The transverse-field Ising model on a 16-site fragment of the triangular lattice, at Γ = 1

With Pauli matrices on 16 sites, H = C − Γ Σ Xᵢ and C = Σ J ZᵢZⱼ over 25 bonds:
J = 1 on 1–4, 2–3, 2–6, 2–7, 3–7, 4–5, 4–8, 5–6, 5–8, 5–9, 6–7, 6–9, 8–9, 8–10, 8–11, 9–11, 9–12, 10–11, 10–14, 11–12, 12–13, 12–15, 13–15, 13–16, 15–16
Bound the lowest energy E₀.

Bounds are rounded outwards (lower ones down, upper ones up), and the values g(b) are rounded down before they are summed. Errors come from the printed bounds.

C is least, −13, in 32 configurations, such as {2,4,5,7,9,10,11,13,15} down, which frustrates 2–7, 4–5, 5–9, 9–11, 10–11, 13–15. So −13 − 16×1 = −29 ≤ E₀ ≤ −16, the energy with every X = 1. Give each site half of its bonds' energy, of size at most ½Σ|J|. Xᵢ anticommutes with that, so E₀ ≥ −2×√(1² + 0.5²) − 2×√(1² + 1²) − 6×√(1² + 1.5²) − 4×√(1² + 2²) − 2×√(1² + 2.5²) ≥ −30.211. That ignores frustration. Sharing out only 0.35C, and bounding the rest by C's minimum, E₀ ≥ −0.65×13 − 2×√(1² + 0.175²) − 2×√(1² + 0.35²) − 6×√(1² + 0.525²) − 4×√(1² + 0.7²) − 2×√(1² + 0.875²) ≥ −26.917.

No off-diagonal element is positive, so E₀ ≥ min Hψ/ψ over configurations, for any ψ > 0 (Barta). Take ψ = r^(C/2) with r = 0.72. If flipping site i raises C by 2bᵢ, then Hψ/ψ = Σ g(bᵢ) with g(b) = −b/2 − 0.72ᵇ, which is at least −2.694 at b = 5, −2.269 at 4, −1.874 at 3, −1.519 at 2, −1.22 at 1, −1 at 0, −0.889 at −1, −0.93 at −2, −1.18 at −3, −1.722 at −4, −2.669 at −5. The worst configuration at 8 of the 20 values of C:
C | configurations | down spins of the worst | Hψ/ψ
−13 | 32 | {2,4,5,7,9,10,11,13,15} | g(5) + 2g(4) + 2g(2) + 9g(1) + 2g(0) ≥ −23.25
−11 | 370 | {1,2,4,5,7,9,10,11,13,15} | g(5) + 2g(4) + 2g(2) + 7g(1) + 2g(0) + 2g(−1) ≥ −22.588
−9 | 1748 | {1,3,6,8,12,14} | g(5) + 2g(4) + g(2) + 7g(1) + 2g(0) + 2g(−1) + g(−2) ≥ −21.999
−1 | 10,368 | {1,2,4,5,7…11,13,15} | 2g(4) + 2g(2) + 5g(1) + 3g(−1) + 2g(−2) + g(−3) + g(−5) ≥ −22.052
7 | 3464 | {1,2,7,13,15} | 2g(2) + 5g(1) + 2g(0) + 2g(−1) + g(−3) + 2g(−4) + 2g(−5) ≥ −22.878
13 | 568 | {2,4…13,15} | 2g(2) + 2g(1) + 6g(−1) + 4g(−4) + 2g(−5) ≥ −23.038
17 | 120 | {1,3,14} | g(2) + 2g(1) + 4g(−1) + g(−2) + 2g(−3) + 4g(−4) + 2g(−5) ≥ −23.031
25 | 2 | {} | 2g(−1) + 2g(−2) + 6g(−3) + 4g(−4) + 2g(−5) ≥ −22.944
The other 12 values of C give at least −23.024, so Barta's bound is E₀ ≥ −23.25.

The eigenvector certifies −20.42053 ≤ E₀ ≤ −20.42052. It has mean X ≈ 0.78, and weight ≈ 0.085 on the 32 minima of C. Optimized Barta and Rayleigh bounds, with sizes counted after symmetry, and errors from that upper end relative to the 4.42052 that it gains below −16:
  log ψ ∝ C (1 parameter): −23.232 (64%) and −20.145 (6.2%)
  a weight per bond (11 parameters, 0.2 s): −21.870 (33%) and −20.234 (4.2%)
  + ZᵢZⱼ at distance 2 (24 parameters, 1 s): −20.987 (13%) and −20.381 (0.89%)
  + all ZᵢZⱼ (50 parameters, 2 s): −20.795 (8.5%) and −20.407 (0.31%)
  + any function of each bᵢ (62 parameters, 4 s): −20.639 (4.9%) and −20.4145 (0.14%)
Minimizing ⟨H⟩ subject only to ⟨O†O⟩ ≥ 0 needs no enumeration. It gives −21.130 (16%; 158 moments) with O spanned by 1 and single Paulis, −21.120 (16%; 369 moments, 0.1 s) with bond ZZ too and −20.479 (1.3%; 2453 moments, 7 s) with all bond strings.

The two simple lower bounds at other fields, each retuned, with wC shared out among the sites and the rest bounded by C's minimum:
Γ | w | anticommutation ≥ | r | Barta ≥ | E₀ ≤
0.25 | 0.1 | −16.49 | 0.535 | −14.90 | −13.82
3 | 1 | −54.77 | 0.865 | −51.66 | −49.77
10 | 1 | −162.21 | 0.953 | −161.30 | −160.59